Ten strictly correlated electrons in a three-dimensional harmonic dot

In continuous three-dimensional space, ten electrons have the angle-averaged density ρ of oscillator orbitals of unit length. By radial nodes and angular momentum, the occupations are 2 in (0, 0), 6 in (0, 1) and 2 in (1, 0). Pairs at distance d repel with w = exp(−d/5)/d. V is the least mean repulsion of any plan, a joint distribution of the 10 positions with density ρ.

Bounds on V are rounded outwards (lower ones down, upper ones up), and percentages come from the printed numbers unless stated otherwise.

A first bound uses only ∫r²ρ = 2·1.5 + 6·2.5 + 2·3.5 = 25. As Σ_{i<j} d² = 10Σ|r_i|² − |Σr_i|², the mean d² of the 45 pairs is at most (2/9)·25 ≈ 5.56, and since w is falling and convex in d², V is at least 45 times w at that d²: V ≥ 11.9.

Upper bounds. The mean number N(r) within r is 1, 2, … at r = 0.702, 0.934, 1.12, 1.29, 1.45, 1.61, 1.78, 1.98, 2.25. Cut ρ into 2000 thin shells of equal weight, deal them into 200 equally likely configurations, optimize each one's angles and rotate it at random. Placing electrons at N(r) = t, 1 + t, 2 + t, … for 0 < t < 1 gives V ≤ 15.049, the zigzag t, 2 − t, 2 + t, 4 − t, 4 + t, … gives 14.998, and annealing the deal gives 14.986 (18 s).

Lower bounds. Suppose w ≥ g = u(r) + u(r′) + Σ_{l≤L} K_l(r, r′) P_l(cos θ) at all radii and mutual angles θ, where each kernel K_l is positive semidefinite. Summed over all pairs and self-pairs, its term is a sum of squared multipole moments, which average at least those of ρ (zero for l > 0). So V ≥ 9∫ρu + ½∬ρρK₀ − ½Σ∫ρK_l(r, r). A semidefinite program finds g in 18 radial splines, and interval arithmetic checks it everywhere, lowering it slightly where needed. Gaps to the best plan are relative to its repulsion:
L | unknowns | V ≥ | gap | time | g at r = r′ = 1.4
0 | 171 | 9.798 | 35% | 6 s | 0.204
1 | 342 | 14.056 | 6.2% | 8 s | 0.337 + 0.194 cos θ
2 | 513 | 14.786 | 1.3% | 10 s | 0.380 + 0.261 cos θ + 0.084 P₂
3 | 684 | 14.953 | 0.22% | 11 s | 0.406 + 0.305 cos θ + 0.136 P₂ + 0.038 P₃
4 | 855 | no gain | 0.22% | 14 s | 0.406 + 0.306 cos θ + 0.137 P₂ + 0.038 P₃
Terms of g under 0.0005 in size are left out.

So 14.953 ≤ V ≤ 14.986. What follows is uncertified. In the best plan, multipole fluctuations account for 13% of the unrounded gap (l = 1), 15% (l = 2) and 8% (l = 3). The rest is any other l, w − g on the plan's pairs, and discretization.

The bound's derivative approximates the Kantorovich potential v = δV/δρ; a trap −v would balance the repulsion. The last three columns are averages over the best plan, for an electron at r and for the count within r:
r | N(r) | ρ | v − v(2.7) | outward force | distance to nearest neighbour | count's variance
0.39 | 0.20 | 0.78 | 3.20 | 1.0 | 1.3 | 0.16
0.58 | 0.61 | 0.66 | 3.00 | 1.3 | 1.3 | 0.24
0.84 | 1.56 | 0.50 | 2.61 | 1.7 | 1.3 | 0.55
1 | 2.34 | 0.42 | 2.35 | 1.8 | 1.3 | 0.76
1.2 | 3.47 | 0.33 | 2.00 | 1.8 | 1.4 | 0.93
1.4 | 4.70 | 0.26 | 1.66 | 1.7 | 1.4 | 0.28
1.5 | 5.33 | 0.22 | 1.49 | 1.6 | 1.5 | 0.43
1.7 | 6.56 | 0.16 | 1.17 | 1.5 | 1.6 | 1.34
1.9 | 7.64 | 0.11 | 0.886 | 1.4 | 1.7 | 1.01
2.1 | 8.51 | 0.068 | 0.626 | 1.2 | 1.8 | 0.65
2.4 | 9.37 | 0.028 | 0.286 | 1.0 | 2.1 | 0.23
2.7 | 9.78 | 0.0093 | 0 | 0.87 | 2.3 | 0.17

How closely the rounded series for g follow w at r = r′ = 1.4:
θ | w | L = 1 | L = 2 | L = 3
15° | 2.543 | 0.524 | 0.708 | 0.854
30° | 1.194 | 0.505 | 0.659 | 0.767
45° | 0.753 | 0.474 | 0.586 | 0.649
60° | 0.540 | 0.434 | 0.500 | 0.525
75° | 0.417 | 0.387 | 0.414 | 0.417
90° | 0.340 | 0.337 | 0.338 | 0.338
105° | 0.289 | 0.287 | 0.279 | 0.286
120° | 0.254 | 0.240 | 0.239 | 0.253
150° | 0.215 | 0.169 | 0.206 | 0.215
180° | 0.204 | 0.143 | 0.203 | 0.199

Each program's dual is a relaxed pair distribution. In any plan 10 + 2⟨Σ_{i<j} P_l(cos θ)⟩ is a mean square, but these distributions need to keep it nonnegative only for l ≤ L:
l | L = 1 | L = 2 | L = 3 | plan
1 | 0.3 | 0.1 | 0.03 | 0.1
2 | −31 | 1.4 | 1.4 | 1.0
3 | 24 | −19 | 0.8 | 0.1
4 | 35 | 44 | 5 | 2.6
5 | −5 | 0.7 | 29 | 25
6 | −5 | 23 | 8 | 17

Some of the plan's configurations, as radii and angles from the outermost, with their repulsion before rounding:
2.9 at 0°, 1.8 at 129°, 1.7 at 126°, 1.6 at 121°, 1.6 at 118°, 1.3 at 69°, 1.2 at 58°, 1.1 at 61°, 1.1 at 57°, 0.31 at 175°: repulsion 15.1
2.7 at 0°, 2.0 at 143°, 2.0 at 143°, 1.4 at 76°, 1.4 at 75°, 1.4 at 83°, 1.4 at 105°, 1.4 at 83°, 0.69 at 5°, 0.45 at 171°: repulsion 14.9
2.5 at 0°, 2.1 at 129°, 1.9 at 122°, 1.8 at 119°, 1.7 at 112°, 1.3 at 73°, 1.1 at 60°, 0.99 at 66°, 0.88 at 57°, 0.54 at 176°: repulsion 15.0
2.4 at 0°, 2.1 at 112°, 2.1 at 112°, 1.6 at 126°, 1.6 at 126°, 1.4 at 70°, 1.2 at 65°, 0.85 at 59°, 0.84 at 59°, 0.61 at 160°: repulsion 14.9
2.4 at 0°, 2.2 at 114°, 2.1 at 106°, 1.5 at 124°, 1.5 at 128°, 1.4 at 69°, 1.3 at 66°, 0.84 at 62°, 0.77 at 56°, 0.67 at 155°: repulsion 14.9